Sturmian bounds for H₇⁶⁺ as a piece of the triangular lattice

Nuclei 1–7, each of charge 1, are fixed in the xy plane at (0,0), (0,2), (1,1), (2,0), (2,2), (3,1) and (5,1), with x in units of 0.6 and y in units of 0.6√3. An electron in ℝ³, at distances r₁, …, r₇ from them, has H = −½Δ − 1/r₁ − … − 1/r₇ in atomic units. We enclose its ground energy E.

Bounds are rounded outwards (lower ones down, upper ones up), and the ratios Mv/v up for E's lower bound and down for its upper one. Gaps and percentages of −E come from the printed bounds.

The point group C₂v makes the sites within {1,2} and {4,5} equivalent. The table gives the distances Rᵢⱼ, the potential of the other charges Zⱼ, and ⟨H⟩ (rounded up) in each nucleus's own 1s orbital. Distances, overlaps and matrices are shown rounded, but used unrounded.
site | to 1 | to 2 | to 3 | to 4 | to 5 | to 6 | to 7 | Σ Zⱼ/Rᵢⱼ | 1s energy
1 | 0 | 2.08 | 1.2 | 1.2 | 2.4 | 2.08 | 3.17 | 3.36 | −3.46
3 | 1.2 | 1.2 | 0 | 1.2 | 1.2 | 1.2 | 2.4 | 4.58 | −4.24
4 | 1.2 | 2.4 | 1.2 | 0 | 2.08 | 1.2 | 2.08 | 3.88 | −3.82
6 | 2.08 | 2.08 | 1.2 | 1.2 | 1.2 | 0 | 1.2 | 4.30 | −4.08
7 | 3.17 | 3.17 | 2.4 | 2.08 | 2.08 | 1.2 | 0 | 2.84 | −3.11
Site 3 gives E ≤ −4.24, and merging all 7 units of charge gives E ≥ −24.5.

In the inner product of −½Δ + k²/2, k/rᵢ = Σₙ Pᵢₙ/n, where Pᵢₙ projects on the n² Sturmians of shell n about site i (hydrogen orbitals, all with exponent k). So H ≥ −k²/2 exactly when K = Σ ZᵢPᵢₙ/n is at most k (Birman–Schwinger). Past shell N, replacing 1/n by 1/(N+1) raises K and gives a lower bound on E, while replacing it by 0 gives an upper bound. As Σₙ Pᵢₙ = 1, either leaves a finite matrix.

For N = 1, K ≤ 3.5 + ½Σ ZᵢPᵢ₁, and that sum's nonzero eigenvalues are those of Mᵢⱼ = S(Rᵢⱼ)Zⱼ, with the overlap S(R) = (1+kR)e^(−kR). For a positive v, the top one lies between the least and greatest (Mv)ᵢ/vᵢ (Collatz–Wielandt). At k = 4.1, S(1.2) = 0.043, S(2.08) = 0.0019, S(2.4) = 0.00058 and the rest are under 0.0005. Here are M, with its columns summed over equivalent sites, and a v:
M | 1,2 | 3 | 4,5 | 6 | 7 | v | Mv/v
1 | 1.002 | 0.043 | 0.044 | 0.002 | <0.001 | 2 | 1.113
3 | 0.086 | 1 | 0.086 | 0.043 | 0.001 | 3 | 1.145
4 | 0.044 | 0.043 | 1.002 | 0.043 | 0.002 | 2 | 1.155
6 | 0.004 | 0.043 | 0.086 | 1 | 0.043 | 2 | 1.177
7 | <0.001 | 0.001 | 0.004 | 0.043 | 1 | 1 | 1.096
So K ≤ 3.5 + 1.177/2 ≤ 4.1, and E ≥ −8.405.
For the upper bound, K ≥ Σ ZᵢPᵢ₁. At k = 2.05, S(1.2) = 0.296, S(2.08) = 0.074, S(2.4) = 0.043 and S(3.17) = 0.011. Here are M, with its columns summed over equivalent sites, and a v:
M | 1,2 | 3 | 4,5 | 6 | 7 | v | Mv/v
1 | 1.074 | 0.296 | 0.339 | 0.074 | 0.011 | 5 | 2.064
3 | 0.591 | 1 | 0.591 | 0.296 | 0.043 | 8 | 2.087
4 | 0.339 | 0.296 | 1.074 | 0.296 | 0.074 | 6 | 2.132
6 | 0.148 | 0.296 | 0.591 | 1 | 0.296 | 7 | 2.077
7 | 0.022 | 0.043 | 0.148 | 0.296 | 1 | 3 | 2.139
So K reaches 2.064 ≥ 2.05, and E ≤ −2.10125.

More shells, with k tuned, give these bounds in interval arithmetic. Only functions invariant under C₂v are needed, as the ground state is positive.
N | functions | tail 7/(N+1) | lower | upper | gap/(−E) | time
1 | 5 | 7/2 | −8.30 | −2.14 | 124% | 30 ms
2 | 17 | 7/3 | −5.61 | −3.38 | 45% | 20 ms
3 | 41 | 7/4 | −5.13 | −4.29 | 17% | 30 ms
4 | 79 | 7/5 | −5.03 | −4.74 | 5.8% | 30 ms
6 | 214 | 1 | −4.989 | −4.951 | 0.76% | 60 ms
8 | 450 | 7/9 | −4.983 | −4.968 | 0.30% | 0.2 s
12 | 1337 | 7/13 | −4.9792 | −4.9745 | 0.094% | 1.5 s
13 | 1666 | 1/2 | −4.9789 | −4.9751 | 0.076% | 2.4 s
From N = 8 to 13 the gap falls like N^−2.8. The upper bound passes site 3's −4.24 by N = 3. An uncertified Ritz calculation in 337 Gaussians gives −4.9775.

A cut only misprices the weight beyond it. Here, uncertified, are the N = 13 trial state's weights ⟨Pᵢₙ⟩ in percent, the Gaussians' ⟨1/rᵢ⟩ = −∂E/∂Zᵢ, and the same derivative of the N = 2 lower bound.
site | n=1 | 2 | 3 | 4 | 5 | 6 | n>6 | ⟨1/rᵢ⟩ | at N=2
1 | 5.6 | 19.6 | 34.6 | 26.9 | 9.1 | 2.0 | 2.2 | 0.707 | 1.03
3 | 41.1 | 39.9 | 15.8 | 1.9 | 0.6 | 0.2 | 0.5 | 1.32 | 1.61
4 | 15.2 | 32.6 | 33.8 | 13.8 | 2.7 | 0.8 | 1.1 | 0.922 | 1.22
6 | 26.0 | 37.6 | 27.2 | 7.1 | 1.0 | 0.3 | 0.8 | 1.10 | 1.35
7 | 1.1 | 6.6 | 20.9 | 32.5 | 24.4 | 9.0 | 5.5 | 0.521 | 0.871
So ⟨−½Δ⟩ ≈ −4.977 + 2×0.707 + 1.32 + 2×0.922 + 1.10 + 0.521 ≈ 1.2. Cutting only some sites from 8 shells to 2 drops the lower bound from −4.983 to −5.188 for {1,2} (4.1% of −E), −5.174 for {7} (3.8%), −5.069 for {4,5} (1.7%), −5.005 for {6} (0.44%) and −4.993 for {3} (0.20%).

Taking one nucleus away, with the others fixed, releases its repulsion less the rise in E:
removed | N | new E | repulsion lost | net energy released
1 | 9 | [−4.3418, −4.3334] | [3.3605, 3.3606] | [2.715, 2.728]
3 | 11 | [−3.8702, −3.8647] | [4.5833, 4.5834] | [3.4691, 3.4785]
4 | 9 | [−4.1846, −4.1752] | [3.8789, 3.8790] | [3.075, 3.089]
6 | 11 | [−4.0508, −4.0451] | [4.2955, 4.2956] | [3.3617, 3.3713]
7 | 11 | [−4.4854, −4.4809] | [2.8421, 2.8422] | [2.3441, 2.3525]
Losing nucleus 3 provably releases most among these.